Contact forces on a line: energy bounds for AAB, ABB and AABB with masses 2 : 1

Particles on a continuous line, at zero total momentum, have H = Σpᵢ²/2mᵢ − Σgᵢⱼ δ(xᵢ − xⱼ), with ħ = 1, masses m_A = 2 and m_B = 1, and couplings g_AA = 1, g_AB = 4 and g_BB = 1. Like particles are bosons. Bound the bottom E of the spectrum of AAB, ABB and AABB, and test its stability.

Bounds given as decimals are rounded outwards (lower ones down, upper ones up), and decimal values of ε down. Percentages come from the printed numbers.

Pairs. If the kinetic energy is shared out as Σaᵢⱼpᵢⱼ², with pᵢⱼ conjugate to xᵢ − xⱼ, each attractive pair contributes at least −g²/4a. With μ the reduced mass, the naive a = 1/[2μ(N − 1)], for N particles, drops the pairs' overall motion, and Hall and Post's a = (mᵢ + mⱼ)/(2μΣm) does not. Their optimized version also mixes spectators' momenta into each pᵢⱼ (particles are numbered alphabetically). Percentages are gaps to the best upper bound, relative to its size.
For AAB, the attractive pairs AA and AB get a = (1/4, 3/8) and E ≥ −1 + 2 × (−32/3) = −67/3 (62%), or a = (2/5, 9/20) and E ≥ −5/8 + 2 × (−80/9) = −1325/72 (33%). With p₁₂ = (p₁ − p₂)/2 and p₁₃ = (p₁ − p₃)/2 − (1/24)p₂, the shares can be a = (0.1551, 0.5877), rounded down, and E ≥ −15.23 (10%).
For ABB, the attractive pairs AB and BB get a = (3/8, 1/2) and E ≥ 2 × (−32/3) − 1/2 = −131/6 (75%), or a = (9/16, 1/2) and E ≥ 2 × (−64/9) − 1/2 = −265/18 (18%). With p₁₂ = (p₁ − p₂)/2 + (3/11)p₃ and p₂₃ = (p₂ − p₃)/2, the shares can be a = (0.6639, 0.2071), rounded down, and E ≥ −13.26 (6.2%).
For AABB, the attractive pairs AA, AB and BB get a = (1/6, 1/4, 1/3) and E ≥ −3/2 + 4 × (−16) − 3/4 = −265/4 (107%), or a = (1/3, 3/8, 1/3) and E ≥ −3/4 + 4 × (−32/3) − 3/4 = −265/6 (38%). With p₁₂ = (p₁ − p₂)/2, p₁₃ = (p₁ − p₃)/2 + (1/20)p₂ + (1/6)p₄ and p₃₄ = (p₃ − p₄)/2, the shares can be a = (0.11071, 0.48059, 0.14560), rounded down, and E ≥ −37.27 (16%).

Orderings. Cut space into the orderings of the particles, and split each contact's g into shares y and y′ for the two orderings that meet there. In one ordering, give the particles numbers u that step up by y from left to right. Completing the squares |∂ᵢΨ + 2mᵢuᵢΨ|², with Σmu shifted to 0, absorbs those shares and leaves the energy ε = −2[Σmu² − (Σmu)²/Σm], so E ≥ min ε. One choice is y = g/2. Another is Barta's, 2mᵢuᵢ = −∂ᵢ ln ψ for ψ = exp(−Σκᵢⱼ|xᵢ − xⱼ|) with κ = μg, and then ε is ψ's local energy. Mirror images are counted together.
For AAB, κ = 1 (AA) and 8/3 (AB).
ordering | ε for y = g/2 | 2mu from ψ | its ε
AAB | −43/5 | −11/3, −5/3, 16/3 | −329/18
ABA | −32 | −11/3, 0, 11/3 | −121/18
Halving is limited by ABA, where u = (0, 2, 4) and E ≥ −2[36 − 10²/5] = −32 (132%). Barta's choice is limited by AAB, and gives E ≥ −329/18 (32%).
For ABB, κ = 8/3 (AB) and 1/2 (BB).
ordering | ε for y = g/2 | 2mu from ψ | its ε
ABB | −83/8 | −16/3, 13/6, 19/6 | −521/36
BAB | −16 | −19/6, 0, 19/6 | −361/36
Halving is limited by BAB, where u = (0, 2, 4) and E ≥ −2[24 − 8²/4] = −16 (28%). Barta's choice is limited by ABB, and gives E ≥ −521/36 (16%).
For AABB, κ = 1 (AA), 8/3 (AB) and 1/2 (BB).
ordering | ε for y = g/2 | 2mu from ψ | its ε
AABB | −209/12 | −19/3, −13/3, 29/6, 35/6 | −521/12
ABAB | −176/3 | −19/3, −1/2, 1, 35/6 | −329/12
ABBA | −163/4 | −19/3, −1/2, 1/2, 19/3 | −731/36
BAAB | −83/4 | −35/6, −1, 1, 35/6 | −1243/36
Halving is limited by ABAB, where u = (0, 2, 4, 6) and E ≥ −2[72 − 16²/6] = −176/3 (83%). Barta's choice is limited by AABB, and gives E ≥ −521/12 (36%).

Best shares. Maximizing min ε, with y + y′ ≥ g at each contact, is a convex problem, whose solution is rounded here. The last column compares its multipliers with the orderings' probabilities in the best one-term trial state, each rounded so that they add up to 1. For AAB:
ordering | y | ε | probability
AAB | 0.5, 2.67 | −14.15 | 0.695 / 0.632
ABA | 1.33, 1.33 | −14.16 | 0.305 / 0.368
So E ≥ −14.16, and with six decimals in y, E ≥ −14.15 (2.5%, 0.05 s).
For ABB:
ordering | y | ε | probability
ABB | 2.23, 0.5 | −12.56 | 0.588 / 0.559
BAB | 1.77, 1.77 | −12.54 | 0.412 / 0.441
So E ≥ −12.56, and with six decimals in y, E ≥ −12.543 (0.42%, 0.01 s).
For AABB:
ordering | y | ε | probability
AABB | 0.5, 2.94, 0.5 | −32.31 | 0.309 / 0.271
ABAB | 1.43, 1.06, 2.25 | −32.39 | 0.343 / 0.361
ABBA | 1.75, 0.5, 1.75 | −32.25 | 0.123 / 0.149
BAAB | 2.57, 0.5, 2.57 | −32.31 | 0.225 / 0.219
So E ≥ −32.39, and with six decimals in y, E ≥ −32.33 (0.97%, 0.02 s).

Upper bounds. The state exp(−Σ c × gap between neighbours) is continuous if each rate c depends only on the two groups that the gap separates, and an ordering then has weight Π1/c, as does its mirror image.
For AAB, ψ has c = 11/3 (A|AB) and 16/3 (B|AA), and the weighted mean of its ε gives E ≤ −13.41. Rates (4.2, 4.9) give −13.71, and a sum of six such terms gives −13.80 (0.2 s).
For ABB, ψ has c = 16/3 (A|BB) and 19/6 (B|AB), and the weighted mean of its ε gives E ≤ −1045/84. Rates (5.2, 3.3) give −12.478, and a sum of six such terms gives −12.491 (0.1 s).
For AABB, ψ has c = 19/3 (A|ABB), 35/6 (B|AAB), 32/3 (AA|BB) and 41/6 (AB|AB), and the weighted mean of its ε gives E ≤ −31.51. Rates (6.8, 5.6, 10, 7.5) give −31.88, and a sum of six such terms gives −32.02 (3.4 s).

Result. The same method bounds the fragments, whose energies are the break-up thresholds. For AAB, −14.15 ≤ E ≤ −13.80. The thresholds obey E(AB) ≥ −16/3 and E(AA) ≥ −1/2, so AAB is stable by at least 8.4. For ABB, −12.543 ≤ E ≤ −12.491. The thresholds obey E(AB) ≥ −16/3 and E(BB) ≥ −1/4, so ABB is stable by at least 7.1. For AABB, −32.33 ≤ E ≤ −32.02. The thresholds obey E(AAB) ≥ −14.15, E(ABB) ≥ −12.55, E(AB) + E(AB) ≥ −10.67 and E(BB) + E(AA) ≥ −0.75, so AABB is stable by at least 17.